Density-matrix bounds for glyoxylic acid (C₂H₂O₃) as the C1–O1 bond stretches, (8e, 8o)

The model geometry is planar Cs, with these bond lengths in Å: C1–O1 1.32; C1–O2 1.20; C1–C2 1.53; C2–O3 1.19; O1–H1 0.97; C2–H2 1.10. Angles: O1–C1–C2 113°, O2–C1–C2 123°, O3–C2–C1 125°, H2–C2–C1 112°, H1–O1–C1 112°. Dihedrals: O1–C1–C2–O3 0°, H1–O1–C1–C2 180°. From there C1–O1 is set to r = 1.1, 1.32, 1.6, 1.9, 2.2, 2.6 and 3.3 Å, the pieces moving rigidly. At each point H is the Coulomb Hamiltonian of 8 electrons in the 8 natural orbitals of a ¹A′ CASSCF/6-31G solution, with 15 inner orbitals (14 a′, 1 a″) kept full. This finite model is defined by its integrals in double precision, and its lower bounds say nothing about the continuum.

Orbitals at 1.32 Å (Cs labels; main atomic weights):
1 (a′): σ(C1–O1); O1 2p 62%, C1 2p 23%
2 (a′): σ(C2–O3); O3 2p 65%, C2 2p 25%
3 (a″): π(C–O, C–C); O2 2p 37%, C1 2p 22%, C2 2p 20%
4 (a″): π(C1–O2, C2–O3); O3 2p 41%, O2 2p 30%
5 (a″): π*(C1–O2, C2–O3); C2 2p 29%, O3 2p 26%, C1 2p 21%
6 (a″): π*(C–O, C–C); C1 2p 36%, C2 2p 29%, O2 2p 14%
7 (a′): σ*(C2–O3); C2 2p 29%, O3 2p 23%, C2 2s 23%, non-valence 11%
8 (a′): σ*(C1–O1); C1 2p 32%, O1 2p 25%, C1 2s 22%

E(r) is H's lowest singlet eigenvalue, in millihartree (mEh) from −301.318 hartree. The correlation energy will mean its depth below the restricted Hartree–Fock solution of H that is reached from Φ, the closed-shell determinant of these orbitals with most weight in that state. How do the lower bounds hold up along this path, and do MP2 or coupled cluster fall below them?

Energy bounds are rounded outwards (lower ones down, upper ones up), and MP2, CCSD and CCSD(T) energies towards E. The bounds' gaps, and the percentages that follow, come from the printed numbers.

⟨H⟩ is linear in the one- and two-electron density matrices (the moments), so its minimum under conditions that every state obeys is a lower bound, here certified in interval arithmetic. The minimizing moments are called the optimum. With annihilators a, occupations n = a†a and their total N, ⟨B†B⟩ ≥ 0 for any linear combination B of monomials aa (D), a†a† (Q) or a†a (G). For aaa (T1) or a†aa (T2), the three-electron terms cancel in ⟨B†B + BB†⟩ ≥ 0. The moments are spin-invariant, and obey the sum rules ⟨X(N − 8)⟩ = ⟨XS_z⟩ = 0 for X = 1 or a†a.

Full CI gives the trial state Ψ (¹A′), which is numerically exact, so the gaps below are the lower bounds' own slack.
r | natural occupations | weight of Φ | correlation energy | E ≤
1.1 Å | 1.99 1.98 1.95 1.92 0.08 0.05 0.02 0.01 | 0.92 | 119 | −34.818
1.32 Å | 1.98 1.98 1.93 1.92 0.09 0.06 0.02 0.02 | 0.91 | 133 | −133.451
1.6 Å | 1.98 1.95 1.93 1.91 0.10 0.06 0.05 0.02 | 0.89 | 151 | −115.500
1.9 Å | 1.98 1.93 1.90 1.87 0.13 0.11 0.06 0.02 | 0.85 | 173 | −69.311
2.2 Å | 1.98 1.93 1.90 1.71 0.29 0.11 0.06 0.02 | 0.78 | 205 | −34.421
2.6 Å | 1.98 1.93 1.90 1.44 0.56 0.11 0.06 0.02 | 0.65 | 256 | −11.802
3.3 Å | 1.98 1.93 1.90 1.15 0.85 0.11 0.06 0.02 | 0.52 | 330 | −2.169

Lower bounds, with each gap as a share of the correlation energy:
r | DQ | DQG | DQG+T1 | DQG+T1+T2
1.1 Å | −367 (279%) | −37.82 (2.5%) | −35.935 (0.94%) | −34.895 (0.065%)
1.32 Å | −967 (627%) | −137.30 (2.9%) | −134.690 (0.93%) | −133.551 (0.075%)
1.6 Å | −1293 (780%) | −120.61 (3.4%) | −117.079 (1.0%) | −115.644 (0.095%)
1.9 Å | −1386 (761%) | −75.18 (3.4%) | −71.34 (1.2%) | −69.506 (0.11%)
2.2 Å | −1387 (660%) | −40.63 (3.0%) | −36.76 (1.1%) | −34.636 (0.10%)
2.6 Å | −1354 (524%) | −18.01 (2.4%) | −14.11 (0.90%) | −11.995 (0.075%)
3.3 Å | −1305 (395%) | −8.14 (1.8%) | −4.104 (0.59%) | −2.353 (0.056%)
mean seconds | 0.1 | 0.2 | 0.6 | 4.5

Next is the DQG optimum, uncertified. An eigenvalue is the least value of a condition's mean square over B with coefficients of norm 1 (– if above −10⁻⁵).
r | DQG gap | largest difference from Ψ's occupations | T1 eigenvalue | T2 eigenvalue | gap closed by T1
1.1 Å | 3.002 | 0.0068 | −0.0029 | −0.0055 | 63%
1.32 Å | 3.849 | 0.0071 | −0.0034 | −0.0056 | 68%
1.6 Å | 5.11 | 0.0082 | −0.0058 | −0.0099 | 69%
1.9 Å | 5.869 | 0.0096 | −0.010 | −0.016 | 65%
2.2 Å | 6.209 | 0.011 | −0.014 | −0.022 | 62%
2.6 Å | 6.208 | 0.012 | −0.018 | −0.027 | 63%
3.3 Å | 5.971 | 0.013 | −0.023 | −0.032 | 68%

At 1.32 Å, Ψ has the leading weights |22220000⟩ 0.909, |22111100⟩ 0.028, |22202000⟩ 0.017 (digits are occupations of that point's natural orbitals, in order). The DQG optimum violates T2, for example on orbitals 1 [σ(C1–O1)], 3 [π(C–O, C–C)], 4 [π(C1–O2, C2–O3)] and 8 [σ*(C1–O1)]. Take B₁ = a†₃↓a₈↑a₁↑ and B₂ = a†₄↓a₈↑a₁↑ (braces are anticommutators).
rounded mean of | Ψ | DQG
{B₁†, B₁} = n₁↑(1−n₃↓)n₈↑ + (1−n₁↑)n₃↓(1−n₈↑) = n₃↓ − n₁↑n₃↓ + n₁↑n₈↑ − n₃↓n₈↑ | 0.0001 | 0.0001
{B₂†, B₂} = n₁↑(1−n₄↓)n₈↑ + (1−n₁↑)n₄↓(1−n₈↑) | 0.0002 | −0.0002
{B₁†, B₂} = −[n₁↑n₈↑ − (1−n₁↑)(1−n₈↑)]a†₄↓a₃↓ = (1 − n₁↑ − n₈↑)a†₄↓a₃↓ | 0.0000 | −0.0008
The last column's −0.0002 for B₂ is already impossible, and the cross term makes it worse. For B = B₁ + B₂, ⟨B†B + BB†⟩ = 0.0001 − 0.0002 − 2×0.0008 = −0.0017, against 0.0003 in Ψ. Alone, this 2×2 block gives E ≥ −137.27, closing 0.8% of the gap.

That optimum also violates T1, for example on orbitals 3 [π(C–O, C–C)], 5 [π*(C1–O2, C2–O3)] and 6 [π*(C–O, C–C)]. For B = a₆↑a₅↑a₃↑, {B†, B} = n₃↑n₅↑n₆↑ + (1−n₃↑)(1−n₅↑)(1−n₆↑) = 1 − n₃↑ − n₅↑ − n₆↑ + n₃↑n₅↑ + n₃↑n₆↑ + n₅↑n₆↑ has the mean 0.0003 in Ψ, but −0.0008 in that optimum. Alone, this inequality gains next to nothing.

At 2.6 Å, Ψ has the leading weights |22220000⟩ 0.654, |22202000⟩ 0.251, |22020200⟩ 0.018. The DQG optimum violates T2, for example on orbitals 3 [π(C1–O2)], 4 [σ(C1–O1)], 5 [σ*(C1–O1)] and 7 [π*(C–O, C–C)]. Take B₁ = a†₄↓a₅↓a₃↑ and B₂ = a†₄↓a₇↓a₄↑.
rounded mean of | Ψ | DQG
{B₁†, B₁} = n₃↑(1−n₄↓)n₅↓ + (1−n₃↑)n₄↓(1−n₅↓) = n₄↓ − n₃↑n₄↓ + n₃↑n₅↓ − n₄↓n₅↓ | 0.2981 | 0.3036
{B₂†, B₂} = n₄↑(1−n₄↓)n₇↓ + (1−n₄↑)n₄↓(1−n₇↓) | 0.0026 | −0.0009
{B₁†, B₂} = [(1−n₄↓) + n₄↓]a†₃↑a†₅↓a₇↓a₄↑ = a†₃↑a†₅↓a₇↓a₄↑ | 0.0130 | 0.0255
The last column's −0.0009 for B₂ is already impossible, and the cross term makes it worse. For B = B₁ − 7B₂, ⟨B†B + BB†⟩ = 0.3036 − 49×0.0009 − 14×0.0255 = −0.0975, against 0.2435 in Ψ. Alone, this 2×2 block, the better of two tried, gives E ≥ −17.98, closing 0.5% of the gap.

MP2, CCSD (iterated from the CISD amplitudes) and CCSD(T) are floating-point values for the same H, on the restricted Hartree–Fock solution that Φ relaxes to. A value below a lower bound is marked with the first rung that shows it. A ? means that the printed bounds do not decide. Unmarked values lie above E.
r | HOMO–LUMO gap (hartree) | MP2 | CCSD | CCSD(T)
1.1 Å | 0.67 | −7.8 | −34.29 | −34.46
1.32 Å | 0.68 | −99.8 | −132.87 | −133.08
1.6 Å | 0.67 | −73.5 | −114.89 | −115.15
1.9 Å | 0.62 | −15.5 | −68.76 | −69.06
2.2 Å | 0.48 | 36.4 | −34.03 | −34.343
2.6 Å | 0.34 | 82.3 | −11.632 | −11.969 ?
3.3 Å | 0.21 | 96.1 | −2.159 | −2.50 < DQG+T1+T2
CCSD(T) is below this H's exact energy at 3.3 Å, by at least −2.353 − (−2.50) = 0.147 mEh (0.045% of the correlation energy).

One point's lower bound and another's upper bound enclose E(3.3 Å) − E(1.32 Å), which the trial energies put at 131.282.
conditions | at least | at most | width over that
DQG | −8.14 − (−133.451) = 125.311 | −2.169 − (−137.30) = 135.131 | 7.5%
DQG+T1 | −4.104 − (−133.451) = 129.347 | −2.169 − (−134.690) = 132.521 | 2.4%
DQG+T1+T2 | −2.353 − (−133.451) = 131.098 | −2.169 − (−133.551) = 131.382 | 0.22%
DQG proves that 1.32 Å is the lowest of these points in this orbital space, whereas DQ cannot rule out 1.1 Å, 1.6 Å, 1.9 Å, 2.2 Å, 2.6 Å or 3.3 Å.